A quantum dot of twelve unit cubes in two layers

Layer 1:
A · ·
B C ·
D E ·

Layer 2:
· F G
H I J
· K L

Layers are stacked along z, with x to the right and y up the page. Bound the lowest eigenvalue λ of the continuum −∇² in the union of A to L, with ψ = 0 on its surface. How much does λ rise when one cube is removed?

Bounds, including those on each rise, are rounded outwards (lower ones down, upper ones up). Gaps and rises come from the printed bounds.

Enlarging the dot lowers λ, so the enclosing 3×3×2 box gives λ ≥ π²(1/9 + 1/9 + 1/4) ≥ 4.660. The ball of the same volume 12, with a radius just under 1.4203, lies lower too (Faber–Krahn), so λ ≥ π²/1.4203² ≥ 4.892. Along a wall-to-wall chord of length ℓ, the kinetic energy is at least π²/ℓ² per unit probability. Summed over the axis-parallel chords through a point, 1/ℓ² is 1/9 + 1/9 + 1/4 = 17/36 in I; 1/9 + 1/4 + 1/4 = 11/18 in B and K; 1/4 + 1/4 + 1/4 = 3/4 in C and E; 1/9 + 1/9 + 1 = 11/9 in J; 1/9 + 1/4 + 1 = 49/36 in D, F, G, H and L; 1/9 + 1 + 1 = 19/9 in A. So λ ≥ 17π²/36 ≥ 4.660.

A plane section, which costs at least its own lowest level (certified separately), can replace two of the chords. Each cube then pays for its section and for the chord normal to it.

normal | sections and their lower bounds | a cheapest cube | λ ≥
x | CEFIK 4.69; ABDH 8.10; GJL 10.96 | I: 4.69 + π²/9 | 5.78
y | BCHIJ 4.69; DEKL 8.58; FG 12.33; A 19.73 | B: 4.69 + π²/9 | 5.78
z | FGHIJKL 3.26; ABCDE 4.69 | H: 3.26 + π²/4 | 5.72

The inscribed 2×3×1 box FGIJKL gives λ ≤ 49π²/36 ≤ 13.44. A better trial state mixes the normalized ground states of four boxes, each extended by zero: u₁ on FGIJKL (2×3×1, level 13.44), u₂ on BCDE (2×2×1, level 14.81), u₃ on BCHI (2×1×2, level 14.81) and u₄ on CEIK (1×2×2, level 14.81). Where they overlap, (∫uᵢuⱼ, ∫∇uᵢ·∇uⱼ) is (0.136, 0.151) for u₁u₃; (0.291, 1.77) for u₁u₄; (0.360, 2.67) for u₂u₃, u₂u₄ and u₃u₄. These are rounded to the safe side, and ψ = 10u₁ + 6u₂ + 9u₃ + 9u₄ has ∫ψ² ≥ 510.94 and ∫|∇ψ|² ≤ 5631.42, so λ ≤ 11.03.

Hersch's method gives each shared face its own number p, and adds p∫ψ² over that face to the energy on one side and −p∫ψ² on the other, which changes nothing in total. Each cube then separates into intervals with these Robin coefficients at their ends (∞ at walls), and λ is at least the lowest cube's level. The table gives each interval's two coefficients and its ground state, with rounded constants and coordinates measured within the cube, and adds up the exact levels, each rounded down.

cube | x ends: ground state | y | z | level ≥
A | (∞, ∞): sin(πx) | (−3.4, ∞): sinh(3.39(1−y)) | (∞, ∞): sin(πz) | 9.86 − 11.51 + 9.86 = 8.21
B | (∞, −0.6): sin(1.05x) | (1.1, 3.4): sin(1.69(1−y) + 0.46) | (∞, 1.1): sin(2.06z) | 1.10 + 2.84 + 4.24 = 8.18
C | (0.6, ∞): sin(1.88(1−x)) | (0.6, ∞): sin(1.88(1−y)) | (∞, −0.6): sin(1.05z) | 3.53 + 3.53 + 1.10 = 8.16
D | (∞, −1.4): sinh(1.14x) | (∞, −1.1): sinh(0.553y) | (∞, ∞): sin(πz) | −1.31 − 0.31 + 9.86 = 8.24
E | (1.4, ∞): sin(2.15(1−x)) | (∞, −0.6): sin(1.05y) | (∞, 0): sin(πz/2) | 4.61 + 1.10 + 2.46 = 8.17
F | (∞, 1.3): sin(2.12x) | (−2.5, ∞): sinh(2.46(1−y)) | (∞, ∞): sin(πz) | 4.49 − 6.08 + 9.86 = 8.27
G | (−1.3, ∞): sinh(0.978(1−x)) | (−1.2, ∞): sinh(0.790(1−y)) | (∞, ∞): sin(πz) | −0.96 − 0.63 + 9.86 = 8.27
H | (∞, −1.4): sinh(1.14x) | (∞, ∞): sin(πy) | (−1.1, ∞): sinh(0.553(1−z)) | −1.31 + 9.86 − 0.31 = 8.24
I | (1.4, 1.7): cos(1.56x − 0.73) | (0.8, 2.5): sin(1.51(1−y) + 0.54) | (0.6, ∞): sin(1.88(1−z)) | 2.43 + 2.28 + 3.53 = 8.24
J | (−1.7, ∞): sinh(1.55(1−x)) | (0.2, 1.2): cos(1.04y − 0.19) | (∞, ∞): sin(πz) | −2.42 + 1.09 + 9.86 = 8.53
K | (∞, 2): sin(2.29x) | (∞, −0.8): sin(0.759y) | (0, ∞): cos(πz/2) | 5.23 + 0.57 + 2.46 = 8.26
L | (−2, ∞): sinh(1.92(1−x)) | (∞, −0.2): sin(1.43y) | (∞, ∞): sin(πz) | −3.67 + 2.05 + 9.86 = 8.24

Hence λ ≥ 8.16, set by C, which beats the planes' 5.78. Subdividing tightens this. Each row below uses the optimal p on its grid for the lower bound, and Rayleigh–Ritz with piecewise triquadratic functions for the upper one. Graded parts grow as 1:3:5 from both ends.

parts per side | numbers p | functions | lower | upper | gap/upper | time
1 | 16 | 33 | 8.24 | 9.85 | 16% | 7 ms
2 equal | 208 | 483 | 8.66 | 9.61 | 9.9% | 30 ms
4 equal | 1984 | 4935 | 9.04 | 9.51 | 4.9% | 0.3 s
4 graded | 1984 | 4935 | 9.16 | 9.48 | 3.4% | 0.4 s
6 graded | 7056 | 17963 | 9.29 | 9.46 | 1.8% | 3.6 s

Removing a cube can only raise λ. The same method encloses the new level, here for seven of the cubes, favouring the well-occupied ones, beside the (uncertified) probability that each held before. Rises are measured from [9.29, 9.46].

removed | probability | lower | upper | rise
B, which cuts off A | 11% | 10.58 | 10.87 | 11% to 18%
C | 21% | 12.68 | 12.84 | 34% to 39%
D | 3.1% | 9.89 | 10.20 | 4.5% to 9.8%
E | 11% | 10.99 | 11.33 | 16% to 22%
F | 1.4% | 9.53 | 9.83 | 0.73% to 5.9%
H | 5.3% | 10.47 | 10.78 | 10% to 17%
I | 30% | 12.90 | 13.20 | 36% to 43%